Raising a lower bound with batches of operators: two C–N π bonds of the cyanate ion

The cyanate ion (CNO⁻, SMILES N#C[O-]). It lies along z. Bond lengths in Å: N–C 1.17. We keep 4 electrons in 6 localized RHF/6-31G* orbitals, and freeze the other 18. Filled in the mean field: 1 = πx(N–C), 2 = πy(N–C). Empty: 3 = πy*(N–C), 4 = πx*(N–C), 5 = outer px(N), 6 = outer py(N). Outer orbitals lie beyond the valence shells.

Let a_p and b_p remove an up and a down electron from orbital p, and E_pq = a_p†a_q + b_p†b_q. Then H = Σ h_pq E_pq + ½ Σ (pq|rs) (E_pq E_rs − δ_qr E_ps) is defined by these rounded integrals, with h_pq = h_qp and (pq|rs) = (qp|rs) = (rs|pq). Any others are set to zero. That can drop small repulsion integrals. With that and the rounding, this H is only a model of the active space. Energies are in millihartree.
h11 = −1718, h22 = −1718, h33 = −1140, h44 = −1140, h55 = −533, h66 = −533, h14 = −143, h15 = 294, h23 = −143, h26 = 294, h36 = 83, h45 = 83
(11|11) = 543, (11|22) = 497, (11|33) = 462, (11|44) = 495, (11|55) = 478, (11|66) = 444, (22|22) = 543, (22|33) = 495, (22|44) = 462, (22|55) = 444, (22|66) = 478, (33|33) = 529, (33|44) = 490, (33|55) = 395, (33|66) = 417, (44|44) = 529, (44|55) = 417, (44|66) = 395, (55|55) = 476, (55|66) = 433, (66|66) = 476
(12|12) = 23, (13|13) = 13, (14|14) = 129, (15|15) = 82, (16|16) = 9, (23|23) = 129, (24|24) = 13, (25|25) = 9, (26|26) = 82, (34|34) = 20, (35|35) = 6, (36|36) = 58, (45|45) = 58, (46|46) = 6, (56|56) = 21
(11|14) = 54, (11|15) = −104, (11|23) = 46, (11|26) = −97, (11|36) = −54, (11|45) = −61, (22|14) = 46, (22|15) = −97, (22|23) = 54, (22|26) = −104, (22|36) = −61, (22|45) = −54, (33|14) = −11, (33|15) = −92, (33|23) = −15, (33|26) = −102, (33|36) = −26, (33|45) = −24, (44|14) = −15, (44|15) = −102, (44|23) = −11, (44|26) = −92, (44|36) = −24, (44|45) = −26, (55|14) = 95, (55|15) = −80, (55|23) = 81, (55|26) = −80, (55|36) = −63, (55|45) = −70, (66|14) = 81, (66|15) = −80, (66|23) = 95, (66|26) = −80, (66|36) = −70, (66|45) = −63
(12|34) = 17, (12|56) = 17, (13|24) = 13, (13|35) = −6, (13|46) = −6, (13|56) = 7, (14|15) = −31, (14|23) = 103, (14|26) = −25, (14|36) = −55, (14|45) = −66, (15|23) = −25, (15|26) = 63, (15|36) = 38, (15|45) = 48, (16|25) = 9, (16|34) = −5, (16|35) = 5, (16|46) = 5, (23|26) = −31, (23|36) = −66, (23|45) = −55, (24|35) = −6, (24|46) = −6, (24|56) = 7, (25|34) = −5, (25|35) = 5, (25|46) = 5, (26|36) = 48, (26|45) = 38, (34|56) = 11, (35|46) = 6, (36|45) = 46

E₀ is the lowest energy of this finite-basis H for 4 electrons with total spin 0. ⟨H⟩ is linear in the moments γ_pq = ⟨E_pq⟩ and Γ(pq|rs) = ⟨E_pq E_rs⟩ − δ_qr γ_ps, the spin-free one- and two-electron reduced density matrices (RDMs). As H is real, we can take the state to be real, with γ_pq = γ_qp and Γ(pq|rs) = Γ(rs|pq) = Γ(qp|sr). Minimizing ⟨H⟩ over all values of the moments that meet a chosen set of necessary conditions is a semidefinite program, and gives a lower bound (the variational 2-RDM method, or bootstrap).

Our operators are the excitations E_pq, the triplet excitations M_pq = √6 b_p†a_q, the singlet pairs S_pq = b_q a_p + b_p a_q, the triplet pairs T_pq = √6 a_q a_p, the hole pairs S† and T†, and c_p = √2 a_p and c†. The square roots only clear fractions. Averaging a state over all directions of its spin leaves γ and Γ unchanged, so we always do so, for trial states too. Then γ and Γ determine the averages of our operators' products.

The N-representability conditions that we impose are:
- Sum rules, two for the number of electrons and one for the total spin: Σ γ_pp = 4, Σ_r Γ(pq|rr) = 3γ_pq and Σ_r Γ(pr|rq) = 0.
- Box bounds: 0 ≤ γ_pp ≤ 2, 0 ≤ Γ(pp|qq) ≤ 4, and any other γ is within ±1 and Γ within ±2.
- ⟨A†A⟩ ≥ 0 for each single operator A above.
- The square O†O has ⟨O†O⟩ ≥ 0 for every real combination O of the operators in a chosen basis, so that their moment matrix ⟨A†B⟩ is positive semidefinite. It has a block for each type of operator, and the constant 1 counts as type E. Complete blocks give the P (S, T), Q (S†, T†) and G (E, M) conditions.

This H is small enough to diagonalize, so we do that first. To make a trial state, we take the main kets of the exact lowest state, and optimize and round their amplitudes. This trial state, which we don't normalize, gives an upper bound. In its kets, pq creates the singlet pair a_p†b_q† + a_q†b_p†, and pp creates a_p†b_p†.
ψ = 500|11 22⟩ − 51|11 33⟩ − 51|22 44⟩ − 27|14 23⟩ − 16|11 66⟩ − 16|22 55⟩ − 10|15 26⟩ + 9|12 34⟩ + 9|33 44⟩ − 7|11 23⟩ − 7|14 22⟩ − 6|11 44⟩ − 6|22 33⟩ + 5|11 36⟩ + 5|22 45⟩ − 4|11 26⟩ − 4|14 33⟩ − 4|15 22⟩ − 4|23 44⟩ + 3|14 26⟩ + 3|15 23⟩ + 2|12 56⟩ − 2|14 36⟩ + 2|14 66⟩ + 2|15 36⟩ − 2|23 45⟩ + 2|23 55⟩ + 2|26 45⟩ − 2|33 45⟩ − 2|36 44⟩
Its energy is U ≈ −3908.528, and its correlation energy, counted from its first ket, is 65. The orbitals hold 1.96, 1.96, 0.04, 0.04, 0.00 and 0.00 electrons. By the gap we mean U minus the lower bound, and by a gain or loss a rise or fall of the lower bound. We also solve with complete blocks beforehand, and use that bound and E₀ to judge our progress and decide when to stop.

We start with these operators in the basis:
Complete blocks: E, S, T, T†
The bound is then −3912.63.

For a large molecule, one solve for each operator is too slow, so here we add batches of up to 5. A candidate is an operator or small group that would give its block a negative eigenvalue at the minimizer, and its square is that of the lowest eigenvector. In each round we shortlist up to 80 candidates, by cheap estimates that use ψ. Choices are made before rounding, and ties or very near ties are broken arbitrarily. Gains, losses and computed bounds follow from the rounded gaps, so a very small gain or loss shows as zero. Moments, matrix entries, weights and other diagnostics are each rounded from unrounded values, so they can disagree in the last digits, or show as zero when small. Numbers are computed in floating point unless they are called proved. Proved bounds are rounded outwards, and the windows between them come from the printed numbers, as do percentages. By the minimizer we mean the optimal moments, taken near their analytic centre if they aren't unique.

If a square averages to −v at the minimizer, forcing it up to zero should raise the bound by about kv²/2, where k is its stiffness. A new operator often gains more than that, since it allows other squares too. One extra solve gives the stiffness of every square: 1/k = gᵀ(∇²Φ)⁻¹g, where g is the gradient of that average with respect to the independent moments, and Φ = −μ Σ log det is the interior-point solver's barrier, summed over the blocks and scalar inequalities, at the central path's point with μ = gap/200.

Candidates can overlap, if they push the minimizer the same way. With C_ij = g_iᵀ(∇²Φ)⁻¹g_j, the overlap of two is C_ij/√(C_ii C_jj), and a batch's joint estimate is the maximum of w·v − wᵀCw/2 over weights w ≥ 0. We fill batches in several ways: by violation per operator, by estimate per operator, by whatever adds most to the joint estimate per operator, and by estimate within each of the two most promising blocks, if that gives a full batch that is new. To offset the factors √6, we divide the violations in blocks M, T and T† by 3 before comparing them. We then solve again for each batch and keep the best. The gains of single candidates and pairs are shown only for comparison, and the pairs are mostly those with the lowest and highest overlaps.

The dual solution is a certificate: it writes ⟨H⟩ as the bound plus nonnegative terms, such as weighted squares. A term's slack is its value in ψ, so the slacks add up to the gap and show where the bound, or ψ, falls short. In a tight certificate, an operator's square can therefore have a large weight only if the operator nearly annihilates ψ. A certificate's split into squares isn't unique, so squares that we quote in different places can come from different splits.

Round 1. The gap is 4.10.
Slack in each block or other part of the certificate, leaving out any that rounds to zero: E 2.06, S 1.70, T 0.34.
Terms with most slack, taking at most one from each block: the square of E14 + E23 − 0.38 E15 − 0.38 E26 + … with weight 186 has 0.8; the square of S13 − S24 + 0.44 S35 − 0.44 S46 + … with weight 41 has 0.7.
The candidates in any of the batches:
add | lowest eigenvector of the enlarged matrix | eigenvalue −v | eigenvector's square in ψ | k | kv²/2 | gain
M14, M23, M32, M41 | 0.7 M14 + 0.7 M23 − 0.1 M32 − 0.1 M41 | −0.022 | 0.0070 | 1900 | 0.46 | 0.59
S11†, S22†, S33†, S44† | 0.7 S11† + 0.7 S22† + 0.1 S33† + 0.1 S44† | −0.041 | 0.0090 | 370 | 0.31 | 0.53
Some pairs of them:
one | other | overlap | gain from both
M14, M23, M32, M41 | S11†, S22†, S33†, S44† | 0.12 | 1.15
The batches:
filled by | candidates | sum of estimates | joint estimate | gain
most violated | S11†, S22†, S33†, S44† | 0.31 | 0.30 | 0.53
highest estimates | M14, M23, M32, M41 | 0.46 | 0.45 | 0.59
best joint estimate | M14, M23, M32, M41 | 0.46 | 0.45 | 0.59
We keep M14, M23, M32 and M41. To see why M23 and M32 go together, note that M23|11 33⟩ = −M32|11 22⟩. These kets have amplitudes −51 and 500 in ψ, so they cancel in M23 − 0.1 M32. Its square averages to 0.0045 in ψ, against 0.065 for M23 alone. The new certificate has M32 in the square of M14 + M23 − 0.13 M32 − 0.13 M41, with weight 28, and its cross terms with M32 supply 21 of the coefficient 129 of Γ(23|23) in ⟨H⟩.

Round 2. The gap is 3.51.
The candidates in any of the batches:
add | eigenvector | −v | in ψ | k | kv²/2 | gain
M11 | 0.9 M14 + 0.5 M23 − 0.2 M11 − 0.1 M41 + … | −0.0014 | 0.0029 | 23000 | 0.02 | 0.05
M22 | 0.9 M23 + 0.5 M14 − 0.2 M22 − 0.1 M32 + … | −0.0014 | 0.0029 | 23000 | 0.02 | 0.05
M33 | 0.9 M23 + 0.4 M14 + 0.3 M33 − 0.1 M32 + … | −0.0029 | 0.0036 | 7800 | 0.03 | 0.09
M33, M44 | 0.7 M14 + 0.7 M23 + 0.2 M33 + 0.2 M44 + … | −0.0050 | 0.0030 | 6100 | 0.08 | 0.16
M51 | 0.8 M14 + 0.6 M23 − 0.1 M41 + 0.011 M51 + … | −0.00063 | 0.0024 | 47000 | 0.01 | 0.03
S11†, S22†, S33†, S44† | 0.7 S11† + 0.7 S22† + 0.1 S33† + 0.1 S44† | −0.035 | 0.0090 | 470 | 0.29 | 0.56
Some pairs of them:
one | other | overlap | gain from both
M11 | M33, M44 | 0.59 | 0.17
M22 | M33 | 0.89 | 0.10
M33 | M51 | −0.05 | 0.11
The batches:
filled by | candidates | sum of estimates | joint estimate | gain
most violated | S11†, S22†, S33†, S44†; M33 | 0.32 | 0.31 | 0.63
highest estimates | S11†, S22†, S33†, S44†; M33 | 0.32 | 0.31 | 0.63
best joint estimate | S11†, S22†, S33†, S44†; M11 | 0.31 | 0.31 | 0.60
block M only | M33, M44; M11; M22; M51 | 0.13 | 0.08 | 0.24
We keep M33, S11†, S22†, S33† and S44†. The new certificate has M33 in the square of M23 + 0.75 M14 + 0.17 M33 − 0.12 M32 + …, with weight 31, and its cross terms with M33 supply −28 of the coefficient −30 of Γ(23|33) in ⟨H⟩.

Round 3. The gap is 2.881.
Slack by part: E 1.77, M 0.12, S 0.65, S† 0.19, T 0.15.
The off-diagonal moments that lower the minimizer's energy most, relative to ψ, are Γ(14|23) = −0.256 (−0.245 in ψ; coefficient 206 in ⟨H⟩, counting every term with this moment), Γ(15|15) = −0.081 (−0.061 in ψ; coefficient 82 in ⟨H⟩) and Γ(26|26) = −0.081 (−0.061 in ψ; coefficient 82 in ⟨H⟩).
The candidates in any of the batches:
add | eigenvector | −v | in ψ | k | kv²/2 | gain
M11 | 0.8 M14 + 0.6 M23 − 0.2 M11 + 0.1 M33 + … | −0.0012 | 0.0026 | 20000 | 0.014 | 0.030
M15, M26, M51, M62 | 0.6 M15 − 0.5 M14 + 0.5 M26 − 0.4 M23 + … | −0.0042 | 0.0024 | 7200 | 0.064 | 0.116
M44 | 0.8 M14 + 0.5 M23 + 0.2 M44 + 0.1 M33 + … | −0.0023 | 0.0025 | 9400 | 0.025 | 0.052
M51 | 0.7 M14 + 0.7 M23 + 0.1 M33 + 0.01 M51 + … | −0.00043 | 0.0023 | 57000 | 0.005 | 0.015
M62 | 0.9 M23 + 0.4 M14 + 0.2 M33 + 0.012 M62 + … | −0.00079 | 0.0019 | 42000 | 0.013 | 0.032
S14† | 0.8 S11† + 0.6 S22† + 0.1 S14† + 0.09 S44† + … | −0.00054 | 0.0064 | 24000 | 0.003 | 0.012
S36† | 0.7 S11† + 0.7 S22† + 0.08 S33† − 0.016 S36† + … | −0.00044 | 0.0061 | 31000 | 0.003 | 0.011
S45† | 0.8 S11† + 0.6 S22† + 0.09 S44† − 0.018 S45† + … | −0.00060 | 0.0060 | 29000 | 0.005 | 0.016
S55† | 0.8 S11† + 0.5 S22† + 0.1 S44† + 0.04 S55† + … | −0.0055 | 0.0045 | 13000 | 0.20 | 0.150
S55†, S66† | 0.7 S11† + 0.7 S22† + 0.08 S44† + 0.08 S33† + … | −0.0092 | 0.0041 | 11000 | 0.47 | 0.263
S66† | 0.8 S22† + 0.6 S11† + 0.09 S33† + 0.04 S66† + … | −0.0048 | 0.0048 | 14000 | 0.16 | 0.132
Some pairs of them:
one | other | overlap | gain from both
M11 | M44 | 0.92 | 0.056
M44 | S66† | −0.18 | 0.196
S36† | S45† | 0.75 | 0.026
S36† | S66† | 0.55 | 0.155
The batches:
filled by | candidates | sum of estimates | joint estimate | gain
most violated | S55†; S66†; M44; S45†; S14† | 0.393 | 0.33 | 0.337
highest estimates | S55†, S66†; M44; M11; M62 | 0.522 | 0.48 | 0.337
best joint estimate | S55†, S66†; M44; M62; M51 | 0.513 | 0.48 | 0.350
block S† only | S55†, S66†; S45†; S14†; S36† | 0.481 | 0.45 | 0.307
block M only | M44; M15, M26, M51, M62 | 0.089 | 0.080 | 0.182
We keep M44, M51, M62, S55† and S66†. The new certificate has M51 in the square of M14 + 0.95 M23 + 0.17 M44 + 0.012 M51 + …, with weight 23.

With 14 operators added, the bound is −3911.059 and the gap is 2.531. We stop here, because little is left to gain in this way.

Gains from completing one block: M → 0.188; S† → 0.060.
Completing every block, which gives all of P, Q and G, would leave a gap of 2.289. Adding the T1 and T2 conditions as well, ⟨O†O + OO†⟩ ≥ 0 for every cubic O, would leave 0.446.

The sum-of-squares certificate for the conditions that we chose, rounded to rational numbers and verified in exact arithmetic, proves E₀ ≥ −3911.059. These are some of its main squares:
weight | operator | slack
360 | E15 + 0.64 E26 − 0.17 E14 + 0.1 E45 + … | 0.25
257 | E23 + 0.45 E14 − 0.24 E44 + 0.24 + … | 0.63
191 | E14 − 0.26 E33 − 0.15 E45 + 0.32 + … | 0.31
37 | S33 + 0.4 S44 − 0.23 S23 − 0.12 S14 + … | 0.02
23 | M14 + 0.96 M23 + 0.17 M44 + 0.16 M33 + … | 0.07
16 | S11† + S22† + 0.12 S33† + 0.12 S44† + … | 0.11
Since E15 takes an electron from the nearly empty outer px(N), it nearly annihilates ψ, and its square averages to only 0.0067 there.
Since E23 takes an electron from the nearly empty πy*(N–C), it nearly annihilates ψ, and its square averages to only 0.053 there.
Note that S11†|22 44⟩ = S44†|11 22⟩. These kets have amplitudes −51 and 500 in ψ, so they cancel in S11† + 0.1 S44†. Its square averages to 0.0071 in ψ, against 0.048 for S11† alone.

With the trial state, we have proved −3911.059 ≤ E₀ ≤ −3908.527, a window of 2.532, or 3.9% of ψ's correlation energy. Our earlier diagonalization gave E₀ ≈ −3908.859, so the lower bound is off by 2.200 and the upper by 0.332.